Three lower bounds compared for a Hulthén potential with exponential terms

(a) A particle in three dimensions has H = −∇² + V with V = −2/(e^r − 1) − 16e^(−r) (ħ²/2m = 1). E₀ is its lowest energy. Bound E₀ by a solvable potential, by a factorization and by Temple's inequality.
(b) As in (a), with V = −6/(e^r − 1) − 16e^(−r).

Bounds are rounded outwards (lower ones down, upper ones up), and energy variances are rounded up. Gaps, percentages and ratios of misses come from the rounded numbers as printed.

(a) The ground state has no node, so work among s states. On u = rψ, with u(0) = 0, H acts as −u″ + Vu. Put z = 1 − e^(−r) ∈ (0, 1), so that z′ = 1 − z and V = −2/z − 14 + 16z.

The Hulthén potential V₀ = −4/z has levels eₙ = −(4 + (n + 1)²)²/(2n + 2)² while (n + 1)² < 4, and a continuum from −4. Since
  z(V − V₀ + 14/5) = 2 − 56z/5 + 16z² = 16(z − 7/20)² + 1/25 ≥ 0
min–max gives E₀ ≥ −25/4 − 14/5 = −181/20.

For real W(r), integrating ‖u′ + Wu‖² by parts gives H = A†A + U, with A = d/dr + W and U = V + W′ − W² (it is enough to treat u that vanish near r = 0). As A†A ≥ 0, E₀ ≥ inf U, and a number lies under U if the difference can be written with no negative term. With W = a/z + b + kz, U = −(a² + a)/z² + (−2ab + a − 2)/z − 2ak − b² + k − 14 + (−2bk − k + 16)z − k²z², and inf U is largest near a = −1.00, b = 1.74 and k = 2.03. For W = −1/z + 7/4 + 2z,
  W′ = 1/z² − 1/z + 2 − 2z and W² = 1/z² − 7/(2z) − 15/16 + 7z + 4z²
  U = 1/(2z) − 177/16 + 7z − 4z²
  z(U + 123/16) = 1/2 − 27z/8 + 7z² − 4z³ = (z − 1/3)²(407/96 − 4z) + (3/32)(z − 5/9)² ≥ 0
so E₀ ≥ −123/16 > −7.69.

Let E₁ be the bottom of the rest of the spectrum in this sector. The Hulthén potential V₀ = −9/z has levels eₙ = −(9 + (n + 1)²)²/(2n + 2)² while (n + 1)² < 9, and a continuum from −9. Since
  z(V − V₀ − 7) = 7 − 21z + 16z² = 16(z − 21/32)² + 7/64 ≥ 0
min–max gives E₁ ≥ −169/16 + 7 = −57/16 > −11/3. If E₁ ≥ ρ, then (H − E₀)(H − ρ) ≥ 0, so a state of mean energy η < ρ and variance σ² gives Temple's bounds η − σ²/(ρ − η) ≤ E₀ ≤ η.

For u = φ = z e^(−6r/5), (H + 471/25)u = (7/(5z) + 16z)φ. Averaging over the normalized φ², ⟨zⁿ⁺¹⟩/⟨zⁿ⟩ = 5(n + 3)/(5n + 27), so ⟨1/z²⟩ = 187/25, ⟨1/z⟩ = 11/5, ⟨z⟩ = 5/9 and ⟨z²⟩ = 25/72. Then
  (u, (H + 471/25)u) = ⟨7/(5z) + 16z⟩ = 77/25 + 80/9 = 2693/225
  ‖(H + 471/25)u‖² = ⟨49/(25z²) + 224/5 + 256z²⟩ = 9163/625 + 224/5 + 800/9 = 834467/5625
so η = −471/25 + 2693/225 = −1546/225 and σ² = 834467/5625 − (2693/225)² < 5.1. Thus E₀ ≥ −1546/225 − 5.1/(−11/3 + 1546/225) > −8.47.

So −7.69 ≤ E₀ ≤ −6.87, a gap of 11% of the binding energy. Numerically (uncertified) E₀ ≈ −7.478. On the same scale the lower bounds −9.05, −7.69 and −8.47 miss it by 21%, 2.8% and 13%, and the upper by 8.1%. Here the factorization comes 0.992/0.212 ≈ 4.7 times closer than Temple's inequality.

(b) Put z = 1 − e^(−r) ∈ (0, 1), so that z′ = 1 − z and V = −6/z − 10 + 16z.

The Hulthén potential V₀ = −7/z has levels eₙ = −(7 + (n + 1)²)²/(2n + 2)² while (n + 1)² < 7, and a continuum from −7. Since
  z(V − V₀ + 2) = 1 − 8z + 16z² = 16(z − 1/4)² ≥ 0
min–max gives E₀ ≥ −16 − 2 = −18.

With W = a/z + b + kz, U = −(a² + a)/z² + (−2ab + a − 6)/z − 2ak − b² + k − 10 + (−2bk − k + 16)z − k²z², and inf U is largest near a = −1.00, b = 3.56 and k = 1.54. For W = −1/z + 71/20 + 31z/20,
  W′ = 1/z² − 1/z + 31/20 − 31z/20 and W² = 1/z² − 71/(10z) + 3801/400 + 2201z/200 + 961z²/400
  U = 1/(10z) − 7181/400 + 689z/200 − 961z²/400
  z(U + 135/8) = 1/10 − 431z/400 + 689z²/200 − 961z³/400 = (z − 1/5)²(621/250 − 961z/400) + 2/3125 + 61z/5000 ≥ 0
so E₀ ≥ −135/8 > −16.88.

The Hulthén potential V₀ = −11/z has levels eₙ = −(11 + (n + 1)²)²/(2n + 2)² while (n + 1)² < 11, and a continuum from −11. Since
  z(V − V₀ − 63/8) = 5 − 143z/8 + 16z² = 16(z − 143/256)² + 31/4096 ≥ 0
min–max gives E₁ ≥ −225/16 + 63/8 = −99/16 > −13/2.

For u = φ = z e^(−8r/3), (H + 211/9)u = (1/(3z) + 16z)φ. Averaging over the normalized φ², ⟨zⁿ⁺¹⟩/⟨zⁿ⟩ = 3(n + 3)/(3n + 25), so ⟨1/z²⟩ = 209/9, ⟨1/z⟩ = 11/3, ⟨z⟩ = 9/25 and ⟨z²⟩ = 27/175. Then
  (u, (H + 211/9)u) = ⟨1/(3z) + 16z⟩ = 11/9 + 144/25 = 1571/225
  ‖(H + 211/9)u‖² = ⟨1/(9z²) + 32/3 + 256z²⟩ = 209/81 + 32/3 + 6912/175 = 747647/14175
so η = −211/9 + 1571/225 = −3704/225 and σ² = 747647/14175 − (1571/225)² < 4. Thus E₀ ≥ −3704/225 − 4/(−13/2 + 3704/225) > −16.87.

So −16.87 ≤ E₀ ≤ −16.46, a gap of 2.5% of the binding energy. Numerically (uncertified) E₀ ≈ −16.732. On the same scale the lower bounds −18.00, −16.88 and −16.87 miss it by 7.6%, 0.88% and 0.82%, and the upper by 1.6%.